Density-matrix conditions for an acyclic C₁₂H₁₄ non-Kekulé diradical in the extended Hubbard model

The molecule is C₁₂H₁₄, with the SMILES [CH2]C(=C)C(=C)C=CC(=C)C([CH2])=C. Its 12 carbons, numbered in that order, have one π orbital each, and the 11 bonds are 1–2–3, 4–5, 6–7–8–9, 10–11, 2–4, 4–6, 8–10 and 10–12. The Hamiltonian is H = −t Σ hᵢⱼ + U Σ nᵢ↑nᵢ↓ + V Σ (nᵢ − 1)(nⱼ − 1), where hᵢⱼ = Σσ (c†ᵢσ cⱼσ + h.c.) hops along a bond. Here t = 1, U = 8 and V = 1.5 on the bonds, so energies are in units of t.

We bound E₀, the lowest energy of this finite lattice model with 12 π electrons and any spin, by minimizing ⟨H⟩ under conditions that every two-electron density matrix obeys. The dual solutions are verified in interval arithmetic.

Bounds are rounded outwards (lower ones down, upper ones up, after a tiny safety margin that can shift even round values). Gaps, gains and their percentages come from the printed numbers.

The Hückel levels are ±2.152, ±1.945, ±1.268, ±0.896, ±0.421 and 0 (twice), so 12 free electrons leave an open shell, with two in the two orbitals at 0. The best determinant found, which breaks spin symmetry with |n↑ − n↓| up to 0.95, gives E₀ ≤ −3.262 and a Lanczos vector of spin 0 over 853,776 determinants gives E₀ ≤ −4.171, a correlation energy of 0.909.

Averaged over spin rotations and the eight permutations of the atoms that preserve H, the one- and two-electron density matrices have 1525 distinct entries, which fix ⟨H⟩ and are tied by ⟨Σnᵢ⟩ = 12 and ⟨c†c(Σnᵢ − 12)⟩ = 0. Condition D asks for ⟨A†A⟩ ≥ 0 for every combination A of products cc, which gives blocks of 78 singlet and 66 triplet pairs. Alone, it lets all 66 electron pairs take the ground state of two electrons with the one-body terms divided by 11, after the products of charges are expanded. That energy is at least −1.0917 for a singlet and −1.0917 for a triplet, so E₀ ≥ 16.5 + 66×(−1.0917) = −55.5522. This puts 6.22 electrons in one orbital.

Q does the same for c†c†, and G for c†c less a constant, with 144 charge and 144 spin operators. T1 and T2 ask for ⟨A†A + AA†⟩ ≥ 0 with A made of ccc or of c†cc, in which three-electron terms cancel. Here their terms lie on at most two atoms or on one of the 14 connected triples. Symmetry splits the blocks further.

conditions | largest block | seconds | E₀ ≥ | gap/correlation energy
DQ | 32 | 2.9 | −16.501 | 1356%
DG | 52 | 12 | −4.731 | 62%
DQG | 52 | 15 | −4.679 | 56%
DQG + T1 | 58 | 19 | −4.505 | 37%
DQG + T2 terms within a bond | 52 | 15 | −4.657 | 53%
DQG + T2 terms on any two atoms | 146 | 23 | −4.385 | 24%
DQG + T1 + T2 | 179 | 36 | −4.278 | 12%

The optima found violate the missing conditions by these lowest eigenvalues, for A with a unit vector of coefficients over distinct products of spin orbitals.

optimum | Q (singlet, triplet) | G (charge, spin) | T1 (spin ½, 3/2) | T2 (spin ½, 3/2)
D | −5.0, −4.9 | −30, −31 | −4.9, −2.0 | −20, −19
DQ | imposed | −1.8, −0.97 | −0.50, −0.42 | −1.7, −1.0
DG | −0.073, −0.017 | imposed | −0.031, −0.038 | −0.070, −0.067
DQG | imposed | imposed | −0.019, −0.036 | −0.084, −0.065
DQG + T1 | imposed | imposed | imposed | −0.070, −0.054

A most violated T2 operator at the DQG optimum has 10%, 90% and 0% of its weight on one, two and three atoms. Of the 0.401 that T1 and T2 gain together, T1 alone brings 43% and T2 within bonds 5%. Taking one block out of DQG lowers its unrounded bound by 11.821 for G's charge block, 0.507 for G's spin block, 0.050 for D's singlets and 0.050 for Q's singlets, and by under 0.001 for D's triplets or Q's triplets. Some of the uncertified optimal moments compare with the symmetry-averaged trial state's as follows.

moment | DQ | DQG | all five | trial state
⟨n₁↑n₁↓⟩ | 0.000 | 0.028 | 0.028 | 0.027
⟨n₂↑n₂↓⟩ | 0.000 | 0.061 | 0.068 | 0.065
⟨n₄↑n₄↓⟩ | 0.000 | 0.061 | 0.067 | 0.063
⟨n₅↑n₅↓⟩ | 0.000 | 0.031 | 0.032 | 0.033
⟨n₆↑n₆↓⟩ | 0.000 | 0.050 | 0.052 | 0.050
⟨h₁₂⟩ | 0.000 | 0.765 | 0.752 | 0.745
⟨h₂₄⟩ | 0.000 | 0.565 | 0.522 | 0.459
⟨h₄₅⟩ | 0.000 | 0.845 | 0.860 | 0.900
⟨h₄₆⟩ | 0.000 | 0.659 | 0.614 | 0.524
⟨h₆₇⟩ | 0.000 | 0.864 | 0.873 | 0.892
⟨S₁·S₂⟩ | 0.000 | −0.449 | −0.413 | −0.413
⟨S₂·S₄⟩ | 0.000 | −0.246 | −0.185 | −0.162
⟨S₄·S₅⟩ | 0.000 | −0.519 | −0.508 | −0.545
⟨S₄·S₆⟩ | 0.000 | −0.319 | −0.266 | −0.216
natural occupation 5 | 1.000 | 1.294 | 1.281 | 1.323
natural occupation 6 | 1.000 | 1.000 | 1.000 | 1.000
natural occupation 7 | 1.000 | 1.000 | 1.000 | 1.000
natural occupation 8 | 1.000 | 0.706 | 0.718 | 0.677

As the electron number N varies, the first three rungs give these lower bounds.

N | best determinant | trial spin | E₀ ≤ | DQ | DG | DQG | last gap/correlation energy
10 | −5.402 | 1 | −6.781 | −14.830 | −8.552 | −8.461 | 122%
11 | −4.354 | 1/2 | −5.665 | −15.680 | −7.399 | −7.246 | 121%
12 | −3.262 | 0 | −4.171 | −16.501 | −4.731 | −4.679 | 56%
13 | 3.646 | 1/2 | 2.335 | −7.680 | −0.310 | 0.754 | 121%
14 | 10.598 | 1 | 9.219 | 1.170 | 5.082 | 7.539 | 122%